Ground-state phase diagram of the Ising model on the double hcp lattice

The infinite double hcp lattice has sites (0,0,0), (0,0,2) of type A and (0,1,−1), (1,0,1) of type B, repeated with periods (1,1,0), (−1,2,0) and (0,0,4), with metric R² = x² + xy + y² + 2z². Each site has a spin σ = ±1, and H = Σ J σᵢσⱼ, counting each pair once, with couplings labelled by symmetry class.

class | R² | example | pairs per site
1 | 3 | (0,0,0) to (1,0,1), A–B | 3
1′ | 3 | (0,0,0) to (1,1,0), A–A | 3/2
1″ | 3 | (1,0,1) to (0,2,1), B–B | 3/2
5 | 11 | (0,0,0) to (1,1,2), A–A | 3

Bound the ground-state energy per site, E₀, for all real J₁, J₁′, J₁″ and J₅.

With spatial averages C = ⟨σᵢσⱼ⟩, the energy per site is E = 3J₁C₁ + (3/2)J₁′C₁′ + (3/2)J₁″C₁″ + 3J₅C₅. An inequality that holds in every state of a small cluster can be averaged over all the cluster's symmetry images. That makes it a linear constraint on these moments in any configuration, periodic or not. Below, a, b, c, … are the values on a cluster's sites, in order, and brackets give the classes of their pairs.

On the triangle a (0,0,0), b (1,0,1), c (1,1,2) [ab, bc in class 1; ac in 5], ⟨(a−b+c)²⟩ = 3 − 4C₁ + 2C₅ ≥ 1, as the sum is odd, so L₁ = 1 − 2C₁ + C₅ ≥ 0.
On the equilateral triangle a (0,0,0), b (1,1,0), c (1,0,1) [ac, bc in 1; ab in 1′], (a+b−c)² ≥ 1 gives L₂ = 1 − 2C₁ + C₁′ ≥ 0.
On (1,0,1), (2,1,1), (0,2,1) [all pairs in class 1″], (a+b+c)² ≥ 1 gives L₃ = 1 + 3C₁″ ≥ 0.
On (0,0,0), (1,1,0), (2,−1,2) [ab in 1′; ac, bc in 5], (a+b−c)² ≥ 1 gives L₄ = 1 + C₁′ − 2C₅ ≥ 0.
On the sites of L₄, (a+b+c)² ≥ 1 gives L₅ = 1 + C₁′ + 2C₅ ≥ 0.
On (2,−1,0), (0,0,0), (1,1,0) [all pairs in class 1′], (a+b+c)² ≥ 1 gives L₆ = 1 + 3C₁′ ≥ 0.
On the sites of L₁, (a+b+c)² ≥ 1 gives L₇ = 1 + 2C₁ + C₅ ≥ 0.
On the sites of L₂, (a+b+c)² ≥ 1 gives L₈ = 1 + 2C₁ + C₁′ ≥ 0.
On the triangular bipyramid a (0,0,0), b (0,−1,1), c (1,0,1), d (−1,1,1), e (0,0,2) [ab, ac, ad, be, ce, de in 1; bc, bd, cd in 1″; ae in a further class 3, with R² = 8], ⟨(b+c+d−a−e)²⟩ = 5 − 12C₁ + 6C₁″ + 2C₃ ≥ 1, so 2 − 6C₁ + 3C₁″ + C₃ ≥ 0. On a (0,0,0), b (1,1,0), c (−1,2,0), d (0,0,2), e (1,1,2) [ab, ac, bc, de in 1′; ad, be in 3; ae, bd, cd, ce in 5], ⟨(a+b+c−d−e)²⟩ = 5 + 8C₁′ − 8C₅ − 4C₃ ≥ 1, so 1 + 2C₁′ − 2C₅ − C₃ ≥ 0. Adding these two cancels C₃ and leaves L₉ = 3 − 6C₁ + 2C₁′ + 3C₁″ − 2C₅ ≥ 0.
On the triangular bipyramid a (0,0,0), b (0,−1,1), c (1,0,1), d (−1,1,1), e (0,0,2) [ab, ac, ad, be, ce, de in 1; bc, bd, cd in 1″; ae in 3], ⟨(a+b+c+d+e)²⟩ = 5 + 12C₁ + 6C₁″ + 2C₃ ≥ 1, so 2 + 6C₁ + 3C₁″ + C₃ ≥ 0. On a (0,0,0), b (1,1,0), c (−1,2,0), d (0,0,2), e (1,1,2) [ab, ac, bc, de in 1′; ad, be in 3; ae, bd, cd, ce in 5], ⟨(a+b+c−d−e)²⟩ = 5 + 8C₁′ − 8C₅ − 4C₃ ≥ 1, so 1 + 2C₁′ − 2C₅ − C₃ ≥ 0. Adding these two cancels C₃ and leaves L₁₀ = 3 + 6C₁ + 2C₁′ + 3C₁″ − 2C₅ ≥ 0.
On a (0,0,0), b (1,1,0), c (0,−1,1), d (1,0,1), e (−1,1,1), f (0,0,2), add these lines, whose means follow the arrows:
  −(ac + ad + ae + cf + df + ef) → −6C₁
  −ab → −C₁′
  cd + ce + de → 3C₁″
  bf → C₅
Over 2⁶ states the least sum is −3, so L₁₁ = 3 − 6C₁ − C₁′ + 3C₁″ + C₅ ≥ 0.
On the sites of L₁₁, add:
  ac + ad + ae + cf + df + ef → 6C₁
  −ab → −C₁′
  cd + ce + de → 3C₁″
  bf → C₅
Over 2⁶ states the least sum is −3, so L₁₂ = 3 + 6C₁ − C₁′ + 3C₁″ + C₅ ≥ 0.

These, with the obvious 1 − C₁′ ≥ 0 and 1 − C₁″ ≥ 0, enclose a polytope with 16 vertices. As E is linear, its least value at a vertex bounds E₀ from below.

vertex | k with Lₖ = 0 | C₁ | C₁′ | C₁″ | C₅ | E
I | 1, 2, 4, 9, 11 | 1 | 1 | 1 | 1 | (6J₁ + 3J₁′ + 3J₁″ + 6J₅)/2
II | 1, 5, 7 | 0 | 1 | 1 | −1 | (3J₁′ + 3J₁″ − 6J₅)/2
III | 4, 7, 8, 10, 12 | −1 | 1 | 1 | 1 | (3J₁′ + 3J₁″ + 6J₅ − 6J₁)/2
IV | 1, 2, 3, 5, 6, 9, 11 | 1/3 | −1/3 | −1/3 | −1/3 | (2J₁ − J₁′ − J₁″ − 2J₅)/2
V | 1, 3, 5, 7, 11, 12 | 0 | 1 | −1/3 | −1 | (3J₁′ − J₁″ − 6J₅)/2
VI | 3, 5, 6, 7, 8, 10, 12 | −1/3 | −1/3 | −1/3 | −1/3 | (−2J₁ − J₁′ − J₁″ − 2J₅)/2
VII | 3, 4, 9, 11 | 1/3 | 1 | −1/3 | 1 | (2J₁ + 3J₁′ − J₁″ + 6J₅)/2
VIII | 2, 4, 6 | 1/3 | −1/3 | 1 | 1/3 | (2J₁ − J₁′ + 3J₁″ + 2J₅)/2
IX | 1, 2, 5, 6 | 1/3 | −1/3 | 1 | −1/3 | (2J₁ − J₁′ + 3J₁″ − 2J₅)/2
X | 3, 4, 6, 9 | 1/9 | −1/3 | −1/3 | 1/3 | (2J₁ − 3J₁′ − 3J₁″ + 6J₅)/6
XI | 3, 4, 6, 10 | −1/9 | −1/3 | −1/3 | 1/3 | (6J₅ − 2J₁ − 3J₁′ − 3J₁″)/6
XII | 3, 4, 10, 12 | −1/3 | 1 | −1/3 | 1 | (3J₁′ + 6J₅ − 2J₁ − J₁″)/2
XIII | 4, 6, 8 | −1/3 | −1/3 | 1 | 1/3 | (3J₁″ + 2J₅ − 2J₁ − J₁′)/2
XIV | 5, 6, 7, 8 | −1/3 | −1/3 | 1 | −1/3 | (3J₁″ − 2J₁ − J₁′ − 2J₅)/2
XV | 2, 4, 6, 9 | 1/3 | −1/3 | 1/9 | 1/3 | (6J₁ − 3J₁′ + J₁″ + 6J₅)/6
XVI | 4, 6, 8, 10 | −1/3 | −1/3 | 1/9 | 1/3 | (J₁″ + 6J₅ − 6J₁ − 3J₁′)/6

Periodic structures realize these:
I: σ = +1 everywhere.
II: σ = +1 only where z ≡ 0 mod 4 (4-site cell).
III: σ = −1 on type A and σ = +1 on type B.
IV: σ = −1 only where x + y + z ≡ 0 mod 2 (8-site cell).
V: σ = −1 only where 4x + 4y + z ≡ 1, 2, 6, 7 mod 8 (8-site cell).
VI: σ = −1 only where x + y ≡ 0 mod 2 (8-site cell).
VII: σ = +1 only where 2x + 3z ≡ 1 mod 6 (12-site cell).
VIII: σ = −1 only where 4x + 3z ≡ 0, 2 mod 12 (12-site cell).
IX: σ = −1 only where 2x + 3z ≡ 0 mod 6 (12-site cell).
X: σ = −1 only where 4x + 3z ≡ 0, 1, 2, 11 mod 12 (12-site cell).
XI: σ = −1 only where 4x + 3z ≡ 0, 1, 2, 3, 4, 10 mod 12 (12-site cell).
XII: σ = +1 only where 2x + 3z ≡ 1, 3 mod 6 (12-site cell).
XIII: σ = +1 only where 4x + 3z ≡ 0, 2, 4, 10 mod 12 (12-site cell).
XIV: σ = +1 only where 2x + 3z ≡ 0, 2 mod 6 (12-site cell).
XV: σ = −1 only at (0,0,0), (−1,2,0), (2,2,0), (0,−1,1), (1,0,1), (−1,1,1), (0,0,2), (1,1,2), (1,4,2), (1,−1,3), (−1,0,3), (0,1,3), with periods (3,−3,0), (3,3,0), (0,0,4) (24-site cell).
XVI: σ = −1 only at (0,0,0), (1,1,0), (1,4,0), (2,1,1), (0,2,1), (1,3,1), (0,0,2), (−1,2,2), (2,2,2), (2,0,3), (1,2,3), (0,4,3), with periods (3,−3,0), (3,3,0), (0,0,4) (24-site cell).

As all 16 are realized, the bound is always exact. A realized vertex is a ground state wherever no adjacent vertex (in brackets) is lower, for example:
XIV: J₁ + 2J₁′ ≥ 2J₅ (II), J₁′ + 2J₅ ≥ J₁ (III), J₁″ ≤ 0 (VI), J₁ ≥ 0 (IX), J₅ ≥ 0 (XIII).
XV: 3J₁ + 3J₁′ + 2J₁″ + 3J₅ ≥ 0 (I), J₁″ + 3J₅ ≤ 0 (IV), J₁″ ≥ 0 (VIII), J₁ + J₁″ ≤ 0 (X).
XVI: 3J₁′ + 2J₁″ + 3J₅ ≥ 3J₁ (III), J₁″ + 3J₅ ≤ 0 (VI), J₁ ≥ J₁″ (XI), J₁″ ≥ 0 (XIII).

The last table starts from the box in which each moment has its own range, and admits the Lₖ by cluster size. It counts the region's vertices and those that a structure realizes. The searches whose results were kept took 0.2 s, with candidate clusters and inequalities already listed.

inequalities | vertices | realized | relative volume
none | 16 | 2 | 8.22
up to 3 sites | 14 | 10 | 1.15
up to 5 sites | 18 | 16 | 1.06
up to 6 sites | 16 | 16 | 1.00